When does the finite-range well √r first bind in the s wave? Pointwise and averaged bounds

Take H = −∇² − g v(r) (ħ = 1, mass ½) in the continuum in three dimensions, with v(r) = √r for r < 1 and v = 0 beyond. Bound states with ℓ = 0 appear at g = g₁, g₂, …. Write the radial function at zero energy as f, and bound g₁ by iterating from f₀ = 1 − r/2. Compare the start 1 − r²/3, and the case of ℓ = 1.

Bounds are rounded outwards (lower ones down, upper ones up), and Temple's parameter ρ is rounded down. Errors and gaps come from the printed numbers.

Let h = Gf be the bounded solution of −h″ − 2h′/r = v f on r ≤ 1 with h′(1) = −h(1), which joins on to the radial function 1/r outside. G has a positive kernel and eigenvalues 1/gⱼ, so g₁ lies between the extremes of f/Gf for any positive f (Collatz–Wielandt). Put fₙ₊₁ = Gfₙ.

v f₀ = √r − r^(3/2)/2
f₁ = 9/35 − 4r^(5/2)/35 + 2r^(7/2)/63
f₀/f₁ has its minimum (1/2)/(11/63) = 63/22 ≈ 2.8636 at r = 1, and has its maximum 1/(9/35) = 35/9 ≈ 3.8889 at r = 0.
v f₁ = 9√r/35 − 4r³/35 + 2r⁴/63
f₂ = 403/4725 − 36r^(5/2)/1225 + 2r⁵/525 − r⁶/1323
f₁/f₂ has its minimum (11/63)/(26/441) = 77/26 ≈ 2.9615 at r = 1, and has its maximum (9/35)/(403/4725) = 1215/403 ≈ 3.0149 at r = 0.
v f₂ = 403√r/4725 − 36r³/1225 + 2r^(11/2)/525 − r^(13/2)/1323
f₃ = 2984/104125 − 1612r^(5/2)/165375 + 6r⁵/6125 − 8r^(15/2)/133875 + 4r^(17/2)/427329
f₂/f₃ has its minimum (26/441)/(314/15827) = 4199/1413 ≈ 2.9717 at r = 1, and has its maximum (403/4725)/(2984/104125) = 239785/80568 ≈ 2.9762 at r = 0.

G is symmetric, so aᵢ₊ⱼ = ∫₀¹ r² v fᵢ fⱼ dr depends only on i + j, and each aₖ/aₖ₊₁ is a Rayleigh quotient above g₁.
a₀ = 2/7 − 2/9 + 1/22 = 151/1386 ≈ 0.1089466
a₁ = 18/245 − 1/35 − 2/105 + 4/315 − 1/504 = 43/1176 ≈ 0.03656463, a₀/a₁ = 4228/1419 ≈ 2.979563
a₂ = 806/33075 − 403/42525 − 6/1225 + 18/8575 + 4/8925 − 176/628425 + 1/27783 = 331066/26921727 ≈ 0.01229735, a₁/a₂ = 7875063/2648528 ≈ 2.973374
a₃ ≈ 0.0041365825, a₂/a₃ = 23671219/7962522 ≈ 2.972829
a₄ ≈ 0.0013914863, a₃/a₄ ≈ 2.972780

Temple's inequality needs a number ρ ≤ g₂. Here Tr G = ∫₀¹ r v dr = 2/5 = 0.4, so g₁ ≤ a₁/a₂ ≤ 2.974 gives g₂ ≥ 1/(2/5 − 1/2.974) ≥ 15.6. With ρ = 15.6, g₁ ≥ (ρaₖ₊₁ − aₖ)/(ρaₖ₊₂ − aₖ₊₁) if the numerator is positive, and k = 0 gives about 0.4614616/0.1552741. The row for fₙ gives the extremes of fₙ₋₁/fₙ, and then Temple's lower and Rayleigh's upper bound from the unrounded moments up to a₂ₙ, each pair with its relative gap.

iterate | least ratio | greatest | gap/g₁ | Temple | Rayleigh | gap/g₁
f₁ | 2.86 | 3.89 | 35% | 2.97191 | 2.97338 | 0.049%
f₂ | 2.961 | 3.015 | 1.8% | 2.9727682 | 2.9727800 | 0.00040%
f₃ | 2.9716 | 2.9762 | 0.15% | 2.972774865 | 2.972774964 | 3.3×10⁻⁶%

A validated node count gives 2.972774920 < g₁ < 2.972774922, and g₂ ≈ 32.25. Measured from the middle of that interval, the last step divided the least ratio's error by 10 and Rayleigh's by 120. Knowing g₂ ≥ 32.2 would raise Temple's bound at f₂ to 2.972774886, and cut its error from 0.00023% to 1.2×10⁻⁶%.

Starting instead from f₀ = 1 − r²/3:
v f₀ = √r − r^(5/2)/3
f₁ = 44/135 − 4r^(5/2)/35 + 4r^(9/2)/297
f₀/f₁ has an interior minimum just above 2.961 at r ≈ 0.94, and has its maximum 1/(44/135) = 135/44 ≈ 3.0682 at r = 0.
v f₁ = 44√r/135 − 4r³/35 + 4r⁵/297
f₂ = 632/5775 − 176r^(5/2)/4725 + 2r⁵/525 − r⁷/4158
f₁/f₂ has its minimum (52/231)/(5/66) = 104/35 ≈ 2.9714 at r = 1, and has its maximum (44/135)/(632/5775) = 4235/1422 ≈ 2.9782 at r = 0.
a₀ = 2/7 − 4/33 + 2/135 = 1864/10395 ≈ 0.1793170
a₁ = 88/945 − 8/405 − 2/105 + 67/10395 − 2/4455 = 19/315 ≈ 0.06031746, a₀/a₁ = 1864/627 ≈ 2.972887
a₂ = 1264/40425 − 1264/190575 − 88/14175 + 22/14175 + 4/8925 − 157/1091475 + 1/155925 = 28172/1388475 ≈ 0.02028989, a₁/a₂ = 586245/197204 ≈ 2.972785
So a₁/a₂ gives g₁ ≤ 2.9727846, an error of 0.00033% instead of 0.020%, and f₁/f₂ lies between 2.9714 and 2.9782, a gap of 0.23% instead of 1.8%.

For ℓ = 1, the radial function is r f, −h″ − 4h′/r = v f with h′(1) = −3h(1), and aᵢ₊ⱼ = ∫₀¹ r⁴ v fᵢ fⱼ dr. From f₀ = 1 − 3r/4:
v f₀ = √r − 3r^(3/2)/4
f₁ = 13/210 − 4r^(5/2)/55 + 3r^(7/2)/91
f₀/f₁ has an interior minimum just above 11.27 at r ≈ 0.89, and has its maximum 1/(13/210) = 210/13 ≈ 16.154 at r = 0.
v f₁ = 13√r/210 − 4r³/55 + 3r⁴/91
f₂ = 337/64350 − 26r^(5/2)/5775 + r⁵/550 − r⁶/1638
f₁/f₂ has its minimum (19/858)/(5/2574) = 57/5 = 11.4 at r = 1, and has its maximum (13/210)/(337/64350) = 27885/2359 ≈ 11.821 at r = 0.
a₀ = 2/11 − 3/13 + 3/40 = 149/5720 ≈ 0.02604895
a₁ = 13/1155 − 1/140 − 1/110 + 146/15015 − 9/3640 = 1/440 ≈ 0.002272727, a₀/a₁ = 149/13 ≈ 11.46154
a₂ = 337/353925 − 337/557700 − 13/23100 + 13/34650 + 1/5775 − 3557/20720700 + 1/27300 = 49001/246921675 ≈ 0.0001984475, a₁/a₂ = 4489485/392008 ≈ 11.45253
a₃ = 143783/8296568280 ≈ 0.00001733042, a₂/a₃ = 8232168/718915 ≈ 11.45082
a₄ ≈ 1.513511×10⁻⁶, a₃/a₄ ≈ 11.45047
Tr G = 2/15 ≈ 0.13333 and g₁ ≤ a₁/a₂ ≤ 11.46 allow ρ = 21.7. Temple's quotient at f₂ is about 0.0001776225/0.00001551277, so the moments give 11.45008 ≤ g₁ ≤ 11.450474, while f₁/f₂ lies between 11.400 and 11.83. These gaps are 0.0034% and 3.8% of the node count's g₁ ≈ 11.4504.